Consistent marginals for a spin-½ Heisenberg strip with two sites and five squares per cell

Each cell n ∈ ℤ has spins aₙ and bₙ of length ½ (ħ = 1), and

H = Σₙ [aₙ·bₙ + aₙ·aₙ₊₁ + bₙ·bₙ₊₁ + bₙ·aₙ₊₂].

Bound the ground-state energy per cell, e, by requiring a cluster's density matrix to look translation invariant.

Gaps and percentages come from the printed, rounded numbers.

On the consecutive sites a₁, b₁, a₂, b₂, a₃, b₃, a₄ (written a₁…a₄), sharing each term equally among its copies gives

K = (1/3) (a₁·b₁ + a₂·b₂ + a₃·b₃ + a₁·a₂ + a₂·a₃ + a₃·a₄) + (1/2) (b₁·b₂ + b₂·b₃ + b₁·a₃ + b₂·a₄),

whose translates add up to H. The sectors of K begin at −1.5504 for total spin ½ (14 multiplets), −1.179 for 3/2 (14), −0.329 for 5/2 (6) and 1 for 7/2 (1). So e ≥ −1.5504 (bounds are verified and rounded outwards). Averaged over translations, the true state has the same reduced density matrix (marginal) on a₁…a₃ and a₂…a₄, and minimizing ⟨K⟩ under that condition raises the bound to −1.5. To see what matters, each row below requires one more operator to have the same mean on all its copies in the cluster. Each was picked for its gain and simplicity, from up to 13 tried at that step.

operator | copies' means in the previous optimal density matrix | e ≥ | part of the full gain so far
aₙ·aₙ₊₁ | −0.53, −0.33, −0.36 | −1.5326 | 35%
aₙ·bₙ | −0.50, −0.31, −0.34 | −1.5 | 100%

The multipliers of these conditions add terms that cancel between translates. Rounded, they give the certificate

K′ = 0.5 a₂·b₂ + 0.5 a₃·b₃ + 0.5 a₂·a₃ + 0.5 a₃·a₄ + 0.5 b₁·b₂ + 0.5 b₂·b₃ + 0.5 b₁·a₃ + 0.5 b₂·a₄.

The cluster also holds a₁, which this operator leaves free but the sectors count. The sectors of K′ begin at −1.5 for total spin ½, −1.5 for 3/2, −0.5 for 5/2 and 1 for 7/2. So e ≥ −1.5.

Matrix-product states of bond dimension χ give e ≤ −1.199 (χ = 2), −1.372 (χ = 4), −1.398 (χ = 8) and −1.401 (χ = 16 to 32). The best product state found has −1.000, so the correlation energy is about 0.401. The table's three lower bounds impose no condition, equal means for the terms of H, and equal marginals. The gap from the third to −1.401 is given relative to the correlation energy.

best cluster tried of each length | states | no condition | terms of H | marginals | gap | time
b₁…a₃ | 16 | −2 | −2 | −2 | 149% | 0.4 s
a₁…a₃ | 32 | −1.700 | −1.687 | −1.685 | 71% | 0.05 s
b₁…a₄ | 64 | −1.5 | −1.5 | −1.5 | 25% | 0.04 s
a₁…a₄ | 128 | −1.5504 | −1.5 | −1.5 | 25% | 0.1 s
a₁…b₄ | 256 | −1.626 | −1.5 | −1.5 | 25% | 0.1 s
a₁…a₅ | 512 | −1.514 | −1.472 | −1.445 | 11% | 0.2 s
b₁…a₆ | 1024 | −1.458 | −1.437 | −1.437 | 9.0% | 0.4 s
a₁…a₆ | 2048 | −1.488 | −1.437 | −1.437 | 9.0% | 5 s

Hence −1.437 ≤ e ≤ −1.401. The lower bound comes from the marginals on b₁…a₆, by a separate certificate that is not printed. On a₁…a₆, operators outside H add nothing to the digits of −1.437.

uncertified mean | optimum on 7 spins | on 11 | trial state
each of aₙ·bₙ, aₙ·aₙ₊₁, bₙ·bₙ₊₁ and bₙ·aₙ₊₂ | −0.375 | −0.359 | −0.350

The optimum has entropy 1.00 bits on a₁…a₄ but 1.82 on a₁…a₃, a drop that no translation-invariant state can have. On a₁…a₆ the drop is 0.89 bits.